Weighted clusters for the spin-1 Heisenberg model on a planar tiling (3.4³; 4³.6), J = (0.5, 0.5, 1)

Spins 1 sit on an infinite planar tiling with the polygons (3.4³; 4³.6) around its vertices. Its 2D cell has twelve sites (A1 to A6, B1 to B6), and B2(0,−1) is B2 shifted by (0,−1) cells. Each cell's 24 bonds form three symmetry classes:
class 1, J₁ = 0.5: A1–B2(0,−1), A1–B6, A2–B1, A2–B4, A3–B3, A3–B5(−1,1), A4–B1, A4–B4, A5–B2, A5–B6(0,1), A6–B3(1,−1), A6–B5 (making squares)
class 2, J₂ = 0.5: B1–B2, B1–B3, B2–B3, B4–B5, B4–B6, B5–B6 (making triangles)
class 3, J₃ = 1: A1–A2, A1–A6(−1,0), A2–A3, A3–A5(−1,0), A4–A5, A4–A6 (making hexagons)
H = Σ J Sᵢ·Sⱼ counts each bond once, with ħ = 1. Bound the ground-state energy per site, e.

Bounds are rounded outwards (lower ones down, upper ones up). Unless stated otherwise, gaps and percentages come from the printed numbers.

Let c₁, c₂, c₃ be the means of ⟨S·S⟩ over each class. Then e = 0.5 c₁ + 0.25 c₂ + 0.5 c₃. Adding angular momenta shows 2c₁ + 2c₃ ≥ −5 on a four-arm star (A1, A2, B6, A6(−1,0), B2(0,−1)) and 3c₂ ≥ −3 on a triangle (B1, B2, B3). Multiplying by 0.25 and 1/12 and summing gives e ≥ −1.5000.

Any state bounds e from above. These repeat a unit along the given cell vectors, perhaps with commuting or disjoint gates on top, so that interval arithmetic can evaluate them on the infinite lattice.
optimized unit | repeated by | e ≤
24 unentangled spins | (1,0) (1,−2) | −1.0070
24 spins with 48 commuting gates exp(−iθSᶻSᶻ), one a bond, in local axes | (1,0) (1,−2) | −1.1781
two 9-site and two 3-site clusters | (1,0) (1,−2) | −1.1559
two 9-site and two 3-site clusters joined by eight 3-site gates | (1,0) (1,−2) | −1.1956

For Anderson's cluster bound, spread one cell's total couplings, 6 for c₁, 3 for c₂ and 6 for c₃, over the matching terms in a cluster, to make an operator W. Averaged over its symmetry copies, ⟨W⟩ = 12e in the ground state, so e ≥ λ/12 for its lowest eigenvalue λ. The weights can be tuned, and other terms added with weights that cancel over equivalent places, since neither changes that average. These are five of 32 clusters tried with tuned weights, each the best trade-off of bound and simplicity in its size range, except IV, picked as a weaker contrast:
I, B1 with two of its four neighbours and two further sites: B1, B2, B3, A1(0,1), A6(−1,1)
II, a class-1 bond with four of its six neighbours: A1, B2(0,−1), B3(0,−1), B1(0,−1), A6(−1,0), A2
III, a class-1 bond with its six neighbours: A1, B2(0,−1), A5(0,−1), B6, B3(0,−1), B1(0,−1), A6(−1,0), A2
IV, a class-3 bond with four of its six neighbours and two further sites: A1, A2, B1, B2(0,−1), A3, A6(−1,0), B3, B3(0,−1)
V, A1 with its four neighbours and five further sites: A1, B6, B2(0,−1), A5(0,−1), A2, A6(−1,0), B4, B3(0,−1), B5, B1(0,−1)

The table has certified lower bounds on e, with the number of free weights in brackets. The gap is from a row's best bound to the best trial state's energy, relative to that energy's magnitude, 1.1956.
cluster | sites | bonds by class | equal weights | tuned weights | added pair terms | added four-site terms | gap | seconds
I | 5 | 2+3+1 | −1.6330 | −1.6243 (1) | −1.6006 (2) | none free | 34% | 0.2
II | 6 | 2+3+2 | −1.5434 | −1.5060 (4) | −1.4788 (12) | −1.4770 (18) | 24% | 0.4
III | 8 | 5+3+2 | −1.4869 | −1.4223 (7) | −1.3712 (30) | −1.3654 (75) | 14% | 12
IV | 8 | 4+2+3 | −1.7230 | −1.6826 (2) | −1.6809 (6) | none free | 41% | 0.6
V | 10 | 6+6+2 | −1.4723 | −1.4119 (4) | −1.3660 (20) | not run | 14% | 36
On III, tuned weights close 22% of the gap from −1.4869, added pair terms 18% and added four-site terms 2.0%. The 6 sites of II beat the 8 of IV by 0.2039.

Number the sites of V from 1 to 10. Each row's terms share its weight evenly.
for | terms | equal weight | mean in a ground state of that W | tuned weight
c₁ | 1–2, 1–3 | 2 | −0.863 | 4.5
c₁ | 2–4, 3–4 | 2 | −1.433 | 0.3
c₁ | 5–7, 6–8 | 2 | −1.321 | 1.2
c₂ | 2–7, 3–8 | 1 | −0.841 | 0.8
c₂ | 2–9, 3–10 | 1 | −0.511 | 1.3
c₂ | 7–9, 8–10 | 1 | −0.685 | 0.9
c₃ | 1–5, 1–6 | 6 | −1.399 | 6
Equal weights let c₁ be −1.433 on 2–4 but −0.863 on the equivalent 1–2. Tuning gives these two terms the weights 0.15 and 2.3, and both means become −1.132 in a mixture of the tuned W's lowest states. For total Sᶻ = 0, 1, 2, 3, 4, W's lowest levels are −16.9492, −16.9177, −16.8172, −16.2324, −15.3999, and no other sector goes below the least of them. With these rounded weights, interval Cholesky factorization proves W ≥ −16.9492, so e ≥ −1.4125. The table's −1.4119 comes from a separate certificate, with the weights tuned to seven decimals.

That optimum still tells apart operators that the lattice makes equivalent. Added terms equalize the sets (a), (b) and (c) in turn, each the best of up to four tried, using five of the 16 further free weights.
set | added terms | mean just before its turn | weight
(a) | S·S on 1–7, 1–8 | 0.715 | −1.83
(a) | S·S on 2–5, 3–6 | 0.929 | 2.17
(a) | S·S on 4–9, 4–10 | 0.099 | −0.34
(b) | (S·S)² on 2–7, 3–8 | 1.604 | 0.34
(b) | (S·S)² on 2–9, 3–10 | 1.508 | −0.02
(b) | (S·S)² on 7–9, 8–10 | 1.339 | −0.32
(c) | S·S on 2–8, 3–7 | −0.588 | −0.17
(c) | S·S on 2–10, 3–9 | −0.466 | 0.17
The seven earlier weights are now 5.5, 0.31, 0.19, 1.08, 0.96, 0.96, 6. With this rounding, W ≥ −16.4171, so e ≥ −1.3681, a gain of 0.0444. With unrounded weights, the three steps bring 88%, 10% and 2% of the gain. The table's −1.3660 comes from a separate certificate, with all 20 free weights tuned to seven decimals.

The best lower bound is the table's entry for III with added four-site terms, whose certificate isn't printed. So −1.3654 ≤ e ≤ −1.1956, which is 0.1886 to 0.3584 below the unentangled state's −1.0070. Diagonalizing 12 sites with periods (1,0) (0,1) gives an uncertified −1.1652, which the upper bound rules out for the infinite lattice.
uncertified mean | optimum of cluster III | best trial state | difference × coefficient in e
c₁ | −1.0891 | −0.8874 | 0.1009
c₂ | −0.7287 | −0.6509 | 0.0195
c₃ | −1.2773 | −1.1784 | 0.0495
The last column adds up to 0.1699, which differs from cluster III's gap of 0.1698 owing to rounding.

Retuning cluster III, without added terms, at other values of J₂ gives these bounds, beside its uncertified means:
J₂ | e ≥ | c₁ | c₂ | c₃
−0.1 | −1.2073 | −1.21 | −0.45 | −1.25
0.1 | −1.2730 | −1.22 | −0.71 | −1.26
0.3 | −1.3460 | −1.20 | −0.75 | −1.27
0.7 | −1.5011 | −1.15 | −0.80 | −1.30
0.9 | −1.5817 | −1.12 | −0.81 | −1.31
1.3 | −1.7475 | −1.07 | −0.84 | −1.33
Used as a trial state at another J₂, the original ground state has energy e + (0.5 c₂)(J₂ − 0.5), which can't be below that row's bound. Since e ≤ −1.1956, J₂ = 1.3 gives c₂ ≥ (−1.7475 + 1.1956)/0.4 ≥ −1.380 and J₂ = −0.1 gives c₂ ≤ (−1.2073 + 1.1956)/(−0.3) ≤ 0.039.